The best order of 6 unequal ions in a linear harmonic trap

6 classical particles move on the x axis: 5 of kind A (charge q = 1, trap energy 0.5x²) and 1 of kind B (charge q = 2, trap energy x²). A pair at distance r adds qq′/r. Find the order in the ground state, and enclose its energy E₀.

Bounds, including the cost of other orders, are rounded outwards (lower ones down, upper ones up), and the closest rival's energy down and its slack up. Percentages come from the printed bounds.

Clusters first. Write each trap energy as kx²/2. The k total 7, so Lagrange's identity bounds the trap energy below by Σ_pairs kk′r²/14, and each pair can be minimized alone.
pair | number | energy | best r | minimum
AA | 10 | (1/14)r² + 1/r | 1.913 | 0.7841
AB | 5 | (1/7)r² + 2/r | 1.913 | 1.5683
So E₀ ≥ 15.68. The sum of a triple's three such pair energies has the minimum (certified as below) AAA 2.6246 (×10), ABA 4.2746 (×10). Each pair lies in 4 triples, and dividing the total by 4 gives E₀ ≥ 17.24. The 15 clusters of 4, divided by 6, give 18.56. The 6 clusters of 5, divided by 4, give 19.56.

In a fixed order each pair energy is convex in x′ − x, so it lies above its tangent at trial positions, a constant force qq′/r². The particles then decouple. With G the net force on one from the others, minimizing kx²/2 − Gx gives E ≥ E_trial − Σ (kx − G)²/(2k) for that whole order. Take AAABAA at −2.2, −1.34, −0.59, 0.33, 1.3, 2.17. For each later particle, a row gives the distance, the pair energy and the force on that particle.
A₁ | 0.86, 1.16279, 1.352 | 1.61, 0.62112, 0.386 | 2.53, 0.79051, 0.312 | 3.5, 0.28571, 0.082 | 4.37, 0.22883, 0.052
A₂ | 0.75, 1.33333, 1.778 | 1.67, 1.1976, 0.717 | 2.64, 0.37879, 0.143 | 3.51, 0.2849, 0.081
A₃ | 0.92, 2.17391, 2.363 | 1.89, 0.5291, 0.28 | 2.76, 0.36232, 0.131
B₄ | 0.97, 2.06186, 2.126 | 1.84, 1.08696, 0.591
A₅ | 0.87, 1.14943, 1.321
particle | G | kx | slack
A₁ | −2.184 | −2.2 | 0.00013
A₂ | −1.367 | −1.34 | 0.00036
A₃ | −0.61 | −0.59 | 0.00020
B₄ | 0.675 | 0.66 | 5.6×10⁻⁵
A₅ | 1.31 | 1.3 | 5.0×10⁻⁵
A₆ | 2.176 | 2.17 | 1.8×10⁻⁵
The rows' pair energies sum to 3.08896 + 3.19462 + 3.06533 + 3.14882 + 1.14943, and the trap adds 6.80020. The minimum for AAABAA is therefore in [20.4465, 20.4474].

trial for AAABAA | lower | upper | gap/E₀
equal spacing 0.9 from −2.35, matched to the equilibrium | 19.76 | 20.55 | 3.9%
equilibrium rounded to 0.1 | 20.25 | 20.47 | 1.1%
equilibrium rounded to 0.01 | 20.44652 | 20.44737 | 0.0042%
equilibrium rounded to 0.001 | 20.447235 | 20.447255 | 9.8×10⁻⁵%
Measured from the final upper bound, the cluster bounds leave 23%, 16%, 9.2% and 4.3%.

The closest rival, AAAABA, taken at −2.22, −1.37, −0.63, 0.08, 1.01, 2.12, has the unbalanced forces 0.007, 0.017, −0.008, 0.016, −0.042, 0.011, so it can't go below its energy less its slack, 20.563 − 0.001 = 20.562. Certifying all 3 orders (up to reflection) at their equilibria, in interval arithmetic, took under 0.01 s.
rank | order | spacings | E, at least
1 | AAABAA | 0.86, 0.75, 0.92, 0.97, 0.87 | 20.447252
2 | AAAABA | 0.85, 0.74, 0.71, 0.93, 1.11 | 20.563
3 | AAAAAB | 0.85, 0.73, 0.70, 0.71, 0.98 | 20.838
The first equilibrium's energy is at most 20.447253. So 20.447252 ≤ E₀ ≤ 20.447253, and the ground state is AAABAA. Any inequivalent order costs at least 0.11 more, about 0.54% of E₀.